A characteristic polynomial for hard-core bosons on a bow tie

The bonds ⟨ij⟩ are 1–2, 1–3, 2–3, 3–4, 3–5, 4–5. N bosons, at most one to a site, have H = Σ [V nᵢnⱼ − t(bᵢ†bⱼ + bⱼ†bᵢ)]. Enclose the lowest eigenvalue E₀ for
  (a) N = 3; t = 3; V = 2
  (b) N = 3; t = 1; V = 2
  (c) N = 3; t = 3; V = 4
  (d) N = 3; t = 1 on 1–2, 4–5 and 3 elsewhere; V = 3 on 1–2, 4–5 and 8 elsewhere

Bounds are rounded outwards (lower ones down, upper ones up). Percentages come from the rounded numbers as printed.

(a) No off-diagonal element is positive, so by Perron–Frobenius some ground state is nonnegative and has every symmetry. Up to the site permutations (1 4 2 5) and (1 2), the amplitudes (with their weights) are ψ₁ on 11100 (2), ψ₂ on 11010 (4), ψ₃ on 10110 (4). The weight w counts the configurations that share an amplitude. H is symmetric for the squared norm Σ wψ², and ⟨H⟩ = Σ wψ(Hψ)/Σ wψ². On the amplitudes, H acts as
  (Hψ)₁ = 6ψ₁ − 6ψ₂
  (Hψ)₂ = −3ψ₁ − ψ₂ − 6ψ₃
  (Hψ)₃ = −6ψ₂ − 2ψ₃
The sums of the principal minors, size by size, are 6 − 1 − 2 = 3; −24 − 12 − 34 = −70; −168. So q(x) = det(x − H) = x³ − 3x² − 70x + 168.

Expand about a whole number just below the spectrum: q(−9 + u) = u³ − 30u² + 227u − 174. The roots u are real because H is Hermitian, and positive because the signs alternate. With cₖ the coefficient of uᵏ, Σ 1/u = −c₁/c₀ and Σ 1/u² = (c₁² − 2c₀c₂)/c₀², and each sum exceeds the term of the lowest root. Σ 1/u = 227/174 gives E₀ ≥ −8.2335 (Newton's step), and Σ 1/u² = (227² − 2·174·30)/174² gives E₀ ≥ −9 + 174/√41089 ≥ −8.1417. The quotient of the sums is a weighted mean of the roots, so E₀ ≤ −9 + 227·174/41089 ≤ −8.0387. The trial state ψ = (2, 5, 5) has Hψ = (−18, −41, −40) and ⟨H⟩ = (−72 − 820 − 800)/(8 + 100 + 100) = −423/52 ≤ −8.1346.

Hence −8.1417 ≤ E₀ ≤ −8.1346, a gap of 0.070% of the trial energy's depth below the best unsymmetrized configuration (at 2). Numerically (uncertified) E₀ ≈ −8.13813, so the lower bound has 50% of the slack.

(b) Now
  (Hψ)₁ = 6ψ₁ − 2ψ₂
  (Hψ)₂ = −ψ₁ + ψ₂ − 2ψ₃
  (Hψ)₃ = −2ψ₂ + 2ψ₃
The minors add to 6 + 1 + 2 = 9; 4 + 12 − 2 = 14; −16. So q(x) = x³ − 9x² + 14x + 16.

Now q(−1 + u) = u³ − 12u² + 35u − 8. Σ 1/u = 35/8 gives E₀ ≥ −0.7715, and Σ 1/u² = (35² − 2·8·12)/8² gives E₀ ≥ −1 + 8/√1033 ≥ −0.7511. Their quotient gives E₀ ≤ −1 + 35·8/1033 ≤ −0.7289. The trial state ψ = (2, 7, 5) has Hψ = (−2, −5, −4) and ⟨H⟩ = (−8 − 140 − 80)/(8 + 196 + 100) = −3/4 = −0.75.

Hence −0.7511 ≤ E₀ ≤ −0.75, a gap of 0.040% of the trial energy's depth below the best unsymmetrized configuration (at 2). Numerically E₀ ≈ −0.75054, so the lower bound has 51% of the slack.

(c) Now
  (Hψ)₁ = 12ψ₁ − 6ψ₂
  (Hψ)₂ = −3ψ₁ + ψ₂ − 6ψ₃
  (Hψ)₃ = −6ψ₂ + 2ψ₃
The minors add to 12 + 1 + 2 = 15; −6 + 24 − 34 = −16; −444. So q(x) = x³ − 15x² − 16x + 444.

Now q(−6 + u) = u³ − 33u² + 272u − 216. Σ 1/u = 34/27 gives E₀ ≥ −5.2059, and Σ 1/u² = (272² − 2·216·33)/216² gives E₀ ≥ −6 + 216/√59728 ≥ −5.1162. Their quotient gives E₀ ≤ −6 + 272·216/59728 ≤ −5.0163. The trial state ψ = (2, 6, 5) has Hψ = (−12, −30, −26) and ⟨H⟩ = (−48 − 720 − 520)/(8 + 144 + 100) = −46/9 ≤ −5.1111.

Hence −5.1162 ≤ E₀ ≤ −5.1111, a gap of 0.056% of the trial energy's depth below the best unsymmetrized configuration (at 4). Numerically E₀ ≈ −5.11299, so the lower bound has 63% of the slack.

(d) Now
  (Hψ)₁ = 19ψ₁ − 6ψ₂
  (Hψ)₂ = −3ψ₁ + 2ψ₂ − 6ψ₃
  (Hψ)₃ = −6ψ₂ + 14ψ₃
The minors add to 19 + 2 + 14 = 35; 20 + 266 − 8 = 278; −404. So q(x) = x³ − 35x² + 278x + 404.

Now q(−2 + u) = u³ − 41u² + 430u − 300. Σ 1/u = 43/30 gives E₀ ≥ −1.3024, and Σ 1/u² = (430² − 2·300·41)/300² gives E₀ ≥ −2 + 300/√160300 ≥ −1.2508. Their quotient gives E₀ ≤ −2 + 430·300/160300 ≤ −1.1952. The trial state ψ = (3, 10, 4) has Hψ = (−3, −13, −4) and ⟨H⟩ = (−18 − 520 − 64)/(18 + 400 + 64) = −301/241 ≤ −1.2489.

Hence −1.2508 ≤ E₀ ≤ −1.2489, a gap of 0.045% of the trial energy's depth below the best unsymmetrized configuration (at 3). Numerically E₀ ≈ −1.24962, so the lower bound has 62% of the slack.